The magnetization curve of a spin-½ Heisenberg strip with three sites, two triangles and one square per cell

Each cell n ∈ ℤ has spins aₙ, bₙ and cₙ of length ½ (ħ = 1), and

H = H₀ − h Sᶻ_total, with H₀ = Σₙ [0.5 (aₙ·bₙ + aₙ·cₙ + bₙ·aₙ₊₁ + cₙ·aₙ₊₁) + bₙ·bₙ₊₁ + cₙ·cₙ₊₁].

Bound M, the ground state's Sᶻ per cell, for h ≥ 0.

Bounds on energies, M and h are rounded outwards (lower ones down, upper ones up). Widths come from the printed bounds.

Let e(h) be the ground-state energy per cell. At h = 1.8, the translates of

K = 0.5 a₂·b₂ + 0.5 a₂·c₂ + 0.5 b₁·a₂ + 0.5 c₁·a₂ + b₁·b₂ + c₁·c₂ − 1.8 aᶻ₂ − 0.9 bᶻ₁ − 0.9 bᶻ₂ − 0.9 cᶻ₁ − 0.9 cᶻ₂

add up to H. The lowest sectors of K begin at −0.85 for total Sᶻ = −½ (10 states), −2.4 for ½ (10), −2.05 for 3/2 (5) and −1.7 for 5/2 (1). So e(1.8) ≥ −2.4.

Below, L ≤ e comes in the same way from clusters of up to eleven spins, with optimized weights. These are separate certificates, which are not printed, and L(1.8) = −2.067 improves on the bound from K. A matrix-product state with ⟨H₀⟩ ≤ ε and magnetization m (both rounded safely) gives e ≤ U = ε − hm, rounded up. Reversing all spins shows that M ≥ 0 for h > 0. A ground state at h is a trial state at h′, so (h′ − h)M ≤ U(h) − L(h′), and the best h′ on each side gives the last column. A cluster certificate proves M = 1.5 for h > 2.501.

h | ε | m | U | L | proved M
0 | −0.9729 | 0 | −0.9729 | −1.079 | within ±0.56
0.2 | −0.9602 | 0.3871 | −1.0376 | −1.129 | 0 to 0.60
0.4 | −0.9413 | 0.451 | −1.1217 | −1.226 | 0.10 to 0.65
0.6 | −0.9192 | 0.5 | −1.2192 | −1.326 | 0.23 to 0.68
0.8 | −0.8834 | 0.5483 | −1.322 | −1.425 | 0.32 to 0.73
1 | −0.8375 | 0.5992 | −1.4367 | −1.525 | 0.38 to 0.79
1.2 | −0.7765 | 0.6547 | −1.5621 | −1.637 | 0.43 to 0.85
1.4 | −0.6982 | 0.7148 | −1.6989 | −1.763 | 0.47 to 0.93
1.6 | −0.5987 | 0.781 | −1.8483 | −1.905 | 0.53 to 1.01
1.8 | −0.4711 | 0.856 | −2.0119 | −2.067 | 0.62 to 1.07
2 | −0.3029 | 0.9444 | −2.1917 | −2.251 | 0.71 to 1.15
2.2 | −0.0662 | 1.0568 | −2.3911 | −2.45001 | 0.81 to 1.28
2.4 | 0.3351 | 1.2305 | −2.6181 | −2.65001 | 0.91 to 1.41
2.6 | 1 | 1.5 | −2.9 | −2.9 | 1.5

The trial magnetization rises at every step of this grid until it saturates.

At h = 1.2, the rows 0.2 and 1.8 give (−1.129 + 1.5621)/1 ≤ M ≤ (−1.5621 + 2.067)/0.6. That interval depends on the cluster (a run of sites in the order a₁, b₁, c₁, a₂, …) as follows.

best of up to three clusters of each length, by the sum of both L | L(0.2) | L(1.8) | M(1.2) | width, as a part of saturation | time
b₁…c₂ | −1.60001 | −2.4 | 0 to 1.40 | 93% | 0.05 s
a₁…c₂ | −1.60001 | −2.40001 | 0 to 1.40 | 93% | 0.09 s
b₁…b₃ | −1.38 | −2.284 | 0.18 to 1.21 | 69% | 0.2 s
b₁…c₃ | −1.159 | −2.167 | 0.40 to 1.01 | 41% | 0.2 s
a₁…c₃ | −1.159 | −2.167 | 0.40 to 1.01 | 41% | 0.5 s
b₁…b₄ | −1.144 | −2.117 | 0.41 to 0.93 | 35% | 2 s
first table (up to 11 spins) | −1.129 | −2.067 | 0.43 to 0.85 | 28% | 2 s

The rounded table can't prove an exactly flat plateau, but it limits how wide one can be. A state of magnetization M has ⟨H₀⟩ ≥ L + hM for every row of the first table. To be a ground state it must lie at or below every trial energy, which is possible only between the fields listed here for chosen values of M, and in any case not beyond the saturation bound 2.501.

M | ⟨H₀⟩ ≥ | lowest h | highest h
0 | −1.079 | 0 | (−0.9413 + 1.079)/0.451 ≤ 0.31
1/2 | −1.025 | 0 | (−0.5987 + 1.025)/(0.781 − 0.5) ≤ 1.52
1 | −0.25001 | (−0.25001 + 0.5987)/(1 − 0.781) ≥ 1.59 | (1 + 0.25001)/(1.5 − 1) ≤ 2.51